Bounds on the lowest ²Eu and ⁴A₂g levels of three electrons on charges 1/2, 1, 1, 1 and 1 (centred square, R = 2 bohr)

Three electrons move in the continuum around fixed point charges: X(2), X(3), X(4) and X(5) go round a square, at a distance R from X(1) at its centre, where R = 2. In atomic units Ĥ = h₁ + h₂ + h₃ + 1/r₁₂ + 1/r₁₃ + 1/r₂₃, with h = −∇²/2 − (1/2)/r_X(1) − 1/r_X(2) − 1/r_X(3) − 1/r_X(4) − 1/r_X(5). Energies omit the Coulomb energy among the centres, 4·(1/2)/2 + 4·1/2.828 + 2·1/4 ≈ 2.914. The point group is D4h, with X(1) at (0, 0, 0) and X(2) at (2.00, 0, 0) and the others placed by symmetry. In each of the sectors ²Eu (transforming like x) and ⁴A₂g (transforming like xy(x² − y²)), the levels are E₀ ≤ E₁ ≤ …, with each multiplet counted once. Enclose E₀.

Bounds are rounded outwards (lower ones and ρ down, upper ones up). Percentage gaps come from the printed numbers.

The simplest bound unites the centres. With the hydrogen-like g_A = −∇²/2 − 4.5/r_A, h = (1/9)g_X(1) + (2/9)g_X(2) + (2/9)g_X(3) + (2/9)g_X(4) + (2/9)g_X(5), so dropping the repulsion and filling each g's shells gives at least −22.78125 for doublets (1s² 2s) and −15.1875 for quartets (1s 2s 2p). The states of h below −0.471 are counted by the eigenvalues above 1 of its Birman–Schwinger kernel. Expanding that in 1425 Sturmians, with a bound on the rest, shows that eigenvalue number 29 is at most 0.979, so there are only 28: 5×a₁g + 5×eu + 2×b₁g + 3×a₂u + 2×b₂g + 2×eg + b₂u + b₁u. Gaussian orbitals |i⟩ approximate those, and 2×eu + 2×a₁g + b₂g + eg more allow for correlation. Bounds on their residuals prove h ≥ Σ eᵢ|i⟩⟨i| − 0.471(1 − P), where P projects on all 37. These are the main ones used below, with their radius about the centre of charge, their mean inverse distance from each kind of centre (which shows where they sit) and their e:

orbital | √⟨r²⟩ | ⟨1/r_X(1)⟩ | ⟨1/r_X(2)⟩ | e
1a₁g | 1.76 | 0.81 | 0.53 | −2.0260
1eu | 2.26 | 0.52 | 0.54 | −1.6465
1b₁g | 2.53 | 0.45 | 0.56 | −1.3649
1a₂u | 2.52 | 0.49 | 0.38 | −1.2204
2a₁g | 2.8 | 0.68 | 0.42 | −1.1483
2eu | 4.3 | 0.30 | 0.29 | −0.8068
3eu | 3.7 | 0.33 | 0.35 | −0.7243

Without repulsion a configuration has its bare energy, the sum of its e. Bazley's projection restores part of the repulsion: by Cauchy–Schwarz, 1/r₁₂ is at least the operator that is (Q r₁₂ Q)⁻¹ on a set Q of orbital pairs and 0 elsewhere. One use of it is to split Ĥ into pairs, as half the sum of hᵢ + hⱼ + 2/rᵢⱼ. Each term is then above −3.012 (³Eu) as a triplet and −3.180 (¹A₁g) as a singlet. That gives (3/4)(−3.012 − 3.180) ≥ −4.644 for doublets, which have on average 3/2 pairs of each kind, and (3/2)(−3.012) ≥ −4.518 for quartets, whose three pairs are all triplets. With the three projected repulsions kept together, a state with an electron outside P is only known to lie above the other two electrons' bound plus that electron's −0.471. That is a ceiling on the bounds, at −3.574 − 0.471 = −4.045 for doublets and −3.329 − 0.471 = −3.800 for quartets. With all pairs in Q, the sectors with the lowest bounds are:

sector | lowest configuration | bare | configurations | E₀ ≥
²Eu | (1a₁g)² 1eu | −2.0260 − 2.0260 − 1.6465 = −5.6985 | 2250 | −4.476
²B₁g | (1a₁g)² 1b₁g | −2.0260 − 2.0260 − 1.3649 = −5.4169 | 1094 | −4.283
²B₂g | 1a₁g (1eu)² | −2.0260 − 1.6465 − 1.6465 = −5.3190 | 1152 | −4.225
²A₁g | 1a₁g (1eu)² | −2.0260 − 1.6465 − 1.6465 = −5.3190 | 1216 | −4.140
²A₂u | (1a₁g)² 1a₂u | −2.0260 − 2.0260 − 1.2204 = −5.2724 | 1064 | −4.111
⁴A₂g | 1a₁g (1eu)² | −2.0260 − 1.6465 − 1.6465 = −5.3190 | 527 | −4.297
⁴Eu | 1a₁g 1eu 1b₁g | −2.0260 − 1.6465 − 1.3649 = −5.0374 | 999 | −4.051
⁴Eg | 1a₁g 1eu 1a₂u | −2.0260 − 1.6465 − 1.2204 = −4.8929 | 931 | −3.895
⁴B₂g | (1eu)² 1b₁g | −1.6465 − 1.6465 − 1.3649 = −4.6579 | 512 | ceiling
⁴B₂u | 1a₁g 1b₁g 1a₂u | −2.0260 − 1.3649 − 1.2204 = −4.6113 | 458 | ceiling

The next bare energies in ²Eu are 1a₁g 1eu 1b₁g at −5.0374, (1eu)³ at −4.9395 and (1a₁g)² 2eu at −4.8588. The next bare energies in ⁴A₂g are 1a₁g 1eu 2eu at −4.4793, (1eu)² 2a₁g at −4.4413 and 1a₁g 1eu 3eu at −4.3968. With Q limited to pairs of the lowest orbitals (42 s in all), the ceiling and the first two levels' bounds are:

orbitals | ²Eu ceiling | E₀ ≥ | E₁ ≥ | ⁴A₂g ceiling | E₀ ≥ | E₁ ≥
3 | −4.073 | −4.717 | −4.581 | −3.862 | −4.384 | −4.349
4 | −4.072 | −4.521 | −4.498 | −3.820 | −4.340 | −4.156
5 | −4.070 | −4.519 | −4.498 | −3.820 | −4.340 | −4.156
7 | −4.056 | −4.505 | −4.392 | −3.810 | −4.321 | −4.146
12 | −4.054 | −4.497 | −4.308 | −3.807 | −4.315 | −4.060
17 | −4.051 | −4.492 | −4.169 | −3.805 | −4.311 | −3.923
28 | −4.050 | −4.489 | ceiling | −3.804 | −4.307 | ceiling
32 | −4.047 | −4.483 | ceiling | −3.803 | −4.302 | ceiling
37 | −4.045 | −4.476 | ceiling | −3.800 | −4.297 | ceiling

For a normalized ψ of K symmetrized correlated Gaussians, λ = ⟨Ĥ⟩ is an upper bound and r = (Ĥ − λ)ψ is the residual. If λ < ρ ≤ E₁, then (Ĥ − E₀)(Ĥ − ρ) ≥ 0, which gives Temple's E₀ ≥ λ − ‖r‖²/(ρ − λ). Even with half its kinetic energy, h is certified to stay above −2.6. So with T the electrons' kinetic energy and any s > 0, Ĥ + c ≥ (T + s)/2 for c = 7.8 + s/2. Dividing the product by Ĥ + c discounts the residual's short wavelengths, and gives the weighted bound E₀ ≥ λ − μ(ρ + c)/(ρ − λ) for a certified μ ≥ 2⟨r|(T + s)⁻¹|r⟩. Both norms are rounded up far enough to cover the rounding of λ.

²Eu has ρ = −4.045, s = 2 and c = 8.8:

K | λ | ‖r‖² | μ | Temple's bound | weighted bound | seconds
2 | −4.340 | 0.978 | 0.156 | −7.66 | −6.855 | 0.4
4 | −4.394 | 0.799 | 0.0889 | −6.69 | −5.606 | 0.8
8 | −4.426 | 0.634 | 0.0435 | −6.10 | −4.969 | 1.7
16 | −4.441 | 0.487 | 0.0220 | −5.68 | −4.706 | 4.7
32 | −4.4500 | 0.327 | 0.00862 | −5.258 | −4.5513 | 17
64 | −4.4532 | 0.182 | 0.00293 | −4.900 | −4.4874 | 60
128 | −4.45419 | 0.107 | 0.000858 | −4.716 | −4.46417 | 230

In the last row ρ − λ = 0.40919, so the weighted bound subtracts 0.000858·4.755/0.40919 ≤ 0.00998.

⁴A₂g has ρ = −3.8, s = 2 and c = 8.8:

K | λ | ‖r‖² | μ | Temple's bound | weighted bound | seconds
1 | −4.179 | 1.10 | 0.161 | −7.09 | −6.304 | 0.3
2 | −4.246 | 0.858 | 0.0644 | −6.17 | −4.968 | 0.6
4 | −4.266 | 0.589 | 0.0333 | −5.53 | −4.624 | 1.4
8 | −4.280 | 0.443 | 0.0140 | −5.203 | −4.426 | 3.7
16 | −4.2861 | 0.241 | 0.00413 | −4.782 | −4.3286 | 9.4
32 | −4.2876 | 0.148 | 0.00129 | −4.592 | −4.3009 | 35
64 | −4.28813 | 0.0703 | 0.000297 | −4.433 | −4.29118 | 130

In the last row ρ − λ = 0.48813, so the weighted bound subtracts 0.000297·5/0.48813 ≤ 0.00305.

Here are the lower bounds together. In brackets is each one's gap to the best upper bound, relative to the ionization energy (the ion's ground energy, from a separate trial function, less this level's upper bound: −3.563 + 4.454 = 0.891 for ²Eu) and the mean electron repulsion (0.969 for ⁴A₂g).

method | ²Eu | ⁴A₂g
united centres | −22.782 (2057%) | −15.188 (1125%)
bare | −5.6985 (140%) | −5.3190 (106%)
pairs | −4.644 (21%) | −4.518 (24%)
Bazley, 37 orbitals | −4.476 (2.4%) | −4.297 (0.92%)
Temple | −4.716 (29%) | −4.433 (15%)
weighted | −4.46417 (1.1%) | −4.29118 (0.31%)
E₀ ∈ | [−4.46417, −4.45419] | [−4.29118, −4.28813]

⁴A₂g − ²Eu is in [0.16301, 0.17604], and the first row whose bound on ⁴A₂g proves that order is "Bazley, 37 orbitals". Adding at most 2.915 for the centres puts ²Eu below −1.539, at least 0.039 below separated centres with one 1s electron on a charge 1, one 1s electron on another charge 1 and one 1s electron on another charge 1 (−1/2 − 1/2 − 1/2 = −1.5), which is not the only way to break up. Adding at least 2.914 for the centres puts ⁴A₂g above −1.378, at least 0.122 above separated centres with one 1s electron on a charge 1, one 1s electron on another charge 1 and one 1s electron on another charge 1. The lowest doublet is ²Eu, as the same methods give ²B₁g ≥ −4.283, ²B₂g ≥ −4.225, ²A₁g ≥ −4.140 and at least −4.111 in every other sector. The lowest quartet is ⁴A₂g, as the same methods give ⁴Eu ≥ −4.051, ⁴Eg ≥ −3.895 and at least −3.800 in every other sector. The last trial functions have these means, which are not bounds (Σ runs over the electrons or their pairs, and equivalent centres are averaged):

state | kinetic energy | r₁₂ | Σ1/rᵢⱼ | Σ1/r_X(1) | Σ1/r_X(2)
²Eu | 1.535 | 3.22 | 1.107 | 1.821 | 1.546
⁴A₂g | 1.826 | 3.46 | 0.969 | 1.652 | 1.564